Classical Heisenberg spins on the square lattice, with J₁, J₂, J₄ and J₆

The infinite square lattice consists of the integer points (x, y), with metric R² = x² + y². Each site has a classical unit vector S in three dimensions, and H = Σ J Sᵢ·Sⱼ, counting each pair once, with couplings labelled by symmetry class.

class | R² | example | pairs per site
1 | 1 | (0,0) to (1,0) | 2
2 | 2 | (0,0) to (1,1) | 2
4 | 5 | (0,0) to (2,1) | 4
6 | 9 | (0,0) to (3,0) | 2

Bound the ground-state energy per site, E₀, for (J₁, J₂, J₄, J₆) = (3, 2, 1, −1), (4, 3, −1, 1), (−3, −1, 1, −1) and (−5, 1, 1, 1).

Decimal bounds are rounded outwards (lower ones down, upper ones up). The field that saturates the spins is rounded up, and gaps come from the printed bounds.

The Luttinger–Tisza method relaxes |S| = 1 on every site to ⟨|S|²⟩ = 1 on average. The energy is then a quadratic form in Fourier modes, so E₀ ≥ min λ(k), where λ is Λ = ½ Σ J e^(ik·r), summed over the separations r. Here k·r = ux + vy.
Λ = J₁(cos u + cos v) + 2J₂ cos u cos v + 2J₄(cos 2u cos v + cos u cos 2v) + J₆(cos 3u + cos 3v)

Symmetric points of the zone give:
k₁ = (0°, 0°): 2J₁ + 2J₂ + 4J₄ + 2J₆
k₂ = (180°, 0°): −2J₂
k₃ = (180°, 180°): 2J₂ − 2J₁ − 4J₄ − 2J₆

For (3, 2, 1, −1), in terms of each class's mean C = ⟨Sᵢ·Sⱼ⟩, the energy per site is E = 6C₁ + 4C₂ + 4C₄ − 2C₆ ≥ −16. A squared sum of the spins a, b, c, … of a cluster is never negative, and averaging it over the cluster's symmetry images constrains these means. Brackets give the classes of its pairs. Elaborate squares can do better than simple ones, but are listed only where they match the best bound from λ.
On the square a (0,0), b (1,0), c (0,1), d (1,1) [ab, ac, bd, cd in class 1; ad, bc in 2], ⟨|a + b + c + d|²⟩ = 4 + 8C₁ + 4C₂, so L₁ = 1 + 2C₁ + C₂ ≥ 0.
On the 4-site cluster a (−1,−1), b (0,0), c (1,0), d (0,1) [bc, bd in 1; ab, cd in 2; ac, ad in 4], ⟨|a + b + c + d|²⟩ = 4 + 4C₁ + 4C₂ + 4C₄, so L₂ = 1 + C₁ + C₂ + C₄ ≥ 0.
On a (0,−1), b (−1,0), c (1,0), d (2,0), e (0,1) [cd in 1; ab, ac, be, ce in 2; ae, bc in a further class 3, with R² = 4; ad, de in 4; bd in 6], ⟨|a − b + c + 2d + e|²⟩ = 8 + 4C₁ + 8C₄ − 4C₆, so L₃ = 2 + C₁ + 2C₄ − C₆ ≥ 0. So E + 20/3 = (4/3)L₁ + (8/3)L₂ + (2/3)L₃ + (4/3)(1 − C₆) ≥ 0.
In floating point, λ = 12, −4, −4 at the symmetric points. A numerical search suggests the line k = (q, 0). Along it, with t = cos q, λ = −4t³ + 4t² + 12t, which is least at t = −0.7208. The least found is −5.0734, at k = (136.1°, 0°). A grid of N steps along each reciprocal period misses at most B(2π/N)²/8, where B sums bounds on Λ's second derivatives in those phases. With B = 52, the grids N = 8, 64, 8192 (refined only where needed, in interval arithmetic) have the least λ = −5.0711, −5.0711, −5.0734, and so prove E₀ ≥ −9.1, −5.134, −5.0735.
Coplanar spins at azimuth k·r on the site at r, with k = (136.1°, 0°), all at polar angle 90° (as whenever none is given), have C = (0.13972, −0.72055, −0.34108, 0.83262) and E ≤ −5.0734. So −5.0735 ≤ E₀ ≤ −5.0734. Relative to the size of the upper bound, the gaps were 215% (bonds), 31% (squares) and 0.0020% (Luttinger–Tisza, all from the grid and rounding). The lower bound used only ⟨|S|²⟩ = 1, so it holds for every mode. The uniform mode has eigenvalue 12, so at magnetization M, E ≥ −5.0735 + 17.0735M², and a field h ≥ 34.15, which adds −hM, saturates the spins.

For (4, 3, −1, 1), E = 8C₁ + 6C₂ − 4C₄ + 2C₆ ≥ −20.
On (0,0), (2,1), (1,2) [bc in 2; ab, ac in 4], L₄ = ⟨|b + c − a|²⟩ = 3 + 2C₂ − 4C₄ ≥ 0. So E + 9 = 4L₁ + L₄ + 2(1 + C₆) ≥ 0.
Here λ = 12, −6, 0 at the symmetric points. A numerical search suggests the line k = (180°, q). Along it, with t = cos q, λ = 4t³ + 4t² − 7t − 7, which is least at t = 1/2. The least found is −9, at k = (180°, 60°).
Coplanar spins with k = (180°, 60°) have C = (−1/4, −1/2, 1/2, −1) and E = −9. So E₀ = −9. The gaps were 122% (bonds) and 0 (squares).

For (−3, −1, 1, −1), E = −6C₁ − 2C₂ + 4C₄ − 2C₆ ≥ −14.
On the sites of L₁, ⟨|a − b − c + d|²⟩ = 4 − 8C₁ + 4C₂, so L₅ = 1 − 2C₁ + C₂ ≥ 0.
On a (−1,0), b (2,0), c (0,1), d (1,1) [cd in 1; ac, bd in 2; ad, bc in 4; ab in 6], ⟨|b + c − a − d|²⟩ = 4 − 2C₁ − 4C₂ + 4C₄ − 2C₆, so L₆ = 2 − C₁ − 2C₂ + 2C₄ − C₆ ≥ 0. So E + 6 = 2L₅ + 2L₆ ≥ 0.
Here λ = −6, 2, 2 at the symmetric points. The least found is −6, at k₁.
Collinear spins with k = (0°, 0°) have C = (1, 1, 1, 1) and E = −6. So E₀ = −6. The gaps were 133% (bonds) and 0 (squares).

For (−5, 1, 1, 1), E = −10C₁ + 2C₂ + 4C₄ + 2C₆ ≥ −18.
On a (0,−1), b (−2,0), c (0,0), d (1,0), e (0,1) [ac, cd, ce in 1; ad, de in 2; ae, bc in 3; ab, be in 4; bd in 6], L₇ = ⟨|a + b − c + d + e|²⟩ = 5 − 6C₁ + 4C₂ + 4C₄ + 2C₆ ≥ 0.
On a (0,−1), b (0,0), c (1,0), d (2,0), e (0,1) [ab, bc, be, cd in 1; ac, ce in 2; ae, bd in 3; ad, de in 4], L₈ = ⟨|a − b − c + d + e|²⟩ = 5 − 4C₁ − 4C₂ + 4C₄ ≥ 0. So E + 61/7 = (18/7)L₅ + (3/7)L₇ + (4/7)L₈ + (8/7)(1 + C₆) ≥ 0.
Here λ = −2, −2, 6 at the symmetric points. A numerical search suggests the line k = (q, q). Along it, with t = cos q, λ = 16t³ + 2t² − 20t, which is least at t = 0.6052. The least found is −7.8248, at k = (52.8°, 52.8°). With B = 52, the grids N = 8, 64, 8192 have the least λ = −7.4853, −7.8099, −7.8248, and so prove E₀ ≥ −11.5, −7.873, −7.8249.
Coplanar spins with k = (52.8°, 52.8°) have C = (0.60460, 0.36554, −0.16259, −0.92978) and E ≤ −7.8248. So −7.8249 ≤ E₀ ≤ −7.8248. The gaps were 130% (bonds), 11% (squares) and 0.0013% (Luttinger–Tisza, all from the grid and rounding).